Temple and Lehmann bounds for a Cornell potential with a Gaussian contact term for charmonium in the s wave

In the continuum in three dimensions, H = −0.625∇² + V(r), in GeV and GeV⁻¹, for two quarks of mass 1.6, with V(r) = −0.5/r + 0.18r − 0.6e^(−r²). Bound the lowest level E with ℓ = 0, using N-term polynomials in r times r e^(−0.9r) or in r² times r e^(−0.25r²) as reduced radial functions. Errors are relative to the kinetic energy.

Bounds are rounded outwards (lower ones down, upper ones up), and Temple's parameter ρ is rounded down. Errors and the gap come from the printed numbers.

Temple's bound, E ≥ ⟨H⟩ − σ²/(ρ − ⟨H⟩) with σ² = ⟨H²⟩ − ⟨H⟩², follows from (H − E)(H − ρ) ≥ 0. It needs a ρ above ⟨H⟩ and no higher than the rest of this sector's spectrum. Interval arithmetic shows V ≥ 0.9809 − 1.8375/r. That Coulomb potential, a constant plus 0.625[−b/r] with b = 2.94, adds 0.625[−b²/(2n + 2)²] to that constant for n nodes. It therefore has its second level at 0.9809 + 0.625[−(2.94/4)²] ≈ 0.6433, so take ρ = 0.64. For reference, node counting gives 0.2029159 < E < 0.2029160, with a kinetic energy near 0.475. The tables give the N-term Ritz upper bound, that state's variance and Temple bound, and Lehmann's lower bound. Brackets give errors from the middle of the node count's interval.

For u = r e^(−0.9r), Hu/u = 0.625/r − 0.50625 + 0.18r − 0.6e^(−r²). ⟨1/r⟩ = 0.9, ⟨r⟩ = 5/3 ≈ 1.666667 and ⟨e^(−r²)⟩ ≈ 0.2333201, so ⟨H⟩ ≈ 0.216258. The square is 0.390625/r² − 0.6328125/r + 0.4812890625 − 0.18225r + 0.0324r² − 0.75e^(−r²)/r + 0.6075e^(−r²) − 0.216r e^(−r²) + 0.36e^(−2r²), so ⟨H²⟩ ≈ 0.6328 − 0.5695 + 0.4813 − 0.3038 + 0.1200 − 0.2971 + 0.1417 − 0.0402 + 0.0462 ≈ 0.2114 and σ² ≈ 0.1646. Temple subtracts 0.1646/0.4237 ≈ 0.3885.
With u normalized and ru added, the matrices of 1, H and H² are S ≈ [[1, 1.66667], [1.66667, 3.7037]], H ≈ [[0.216258, 0.336194], [0.336194, 1.53408]] and G ≈ [[0.211392, −0.273956], [−0.273956, 1.7839]]. From the unrounded entries, Ritz's equation is λ² − 1.31154λ + 0.236229 ≈ 0. Lehmann's bound, the best Temple bound in the span, is the root below ρ of det(G − ρH − λ(H − ρS)), here λ² − 6.22420λ + 1.00824 ≈ 0.
N | Ritz | its σ² | its Temple bound | Lehmann
1 | 0.217 (3.0%) | 0.1646 | −0.173 (79%) | −0.173 (79%)
2 | 0.216 (2.8%) | 0.1304 | −0.092 (62%) | 0.166 (7.8%)
3 | 0.2047 (0.38%) | 0.0211 | 0.156 (9.9%) | 0.1935 (2.0%)
4 | 0.20309 (0.037%) | 0.00259 | 0.1971 (1.2%) | 0.2012 (0.36%)
6 | 0.202963 (0.0099%) | 0.000332 | 0.20220 (0.15%) | 0.20223 (0.14%)
8 | 0.202928 (0.0025%) | 0.000947 | 0.2007 (0.47%) | 0.20227 (0.14%)
At N = 8 (1.4 s), the Ritz state's innermost 1% of probability carries 87% of σ², and its outermost 1% carries under 1%. The node count's ρ = 0.862 would take Lehmann's bound to 0.20254 (0.079%).

For u = r e^(−0.25r²), Hu/u = −0.5/r + 0.9375 + 0.18r − 0.15625r² − 0.6e^(−r²). ⟨1/r⟩ = √2/√π ≈ 0.797885, ⟨r⟩ = 2√2/√π ≈ 1.59577, ⟨r²⟩ = 3 and ⟨e^(−r²)⟩ = √3/9 ≈ 0.192450, so ⟨H⟩ ≈ 0.241576. The square is 0.25/r² − 0.9375/r + 0.69890625 + 0.49375r − 0.26056875r² − 0.05625r³ + 0.0244140625r⁴ + 0.6e^(−r²)/r − 1.125e^(−r²) − 0.216r e^(−r²) + 0.1875r²e^(−r²) + 0.36e^(−2r²), so ⟨H²⟩ ≈ 0.250000 − 0.748017 + 0.698906 + 0.787911 − 0.781706 − 0.359048 + 0.366211 + 0.159577 − 0.216506 − 0.038298 + 0.036084 + 0.032199 ≈ 0.18731 and σ² ≈ 0.12895. Temple subtracts 0.12895/0.39842 ≈ 0.3237.
Adding r²u gives S ≈ [[1, 3], [3, 15]], H ≈ [[0.241576, 0.704349], [0.704349, 8.66598]] and G ≈ [[0.187313, 0.395786], [0.395786, 9.48245]]. From the unrounded entries, Ritz's equation is λ² − 1.34392λ + 0.266231 ≈ 0. Lehmann's is λ² − 1.56696λ − 0.113692 ≈ 0.
N | Ritz | its σ² | its Temple bound | Lehmann
1 | 0.242 (8.2%) | 0.129 | −0.083 (60%) | −0.083 (60%)
2 | 0.242 (8.2%) | 0.128 | −0.080 (60%) | −0.070 (57%)
3 | 0.214 (2.3%) | 0.0868 | 0.010 (41%) | 0.052 (32%)
4 | 0.21238 (2.0%) | 0.08355 | 0.016 (39%) | 0.052 (32%)
6 | 0.2072 (0.90%) | 0.0662 | 0.054 (31%) | 0.085 (25%)
8 | 0.2054 (0.52%) | 0.0569 | 0.074 (27%) | 0.100 (22%)
At N = 8 (90 ms), the Ritz state's innermost 1% of probability carries 79% of σ², and its outermost 1% carries 1%.

With ρ = 0.64, the tables give at best 0.20227 ≤ E ≤ 0.202928, a gap of 0.14%.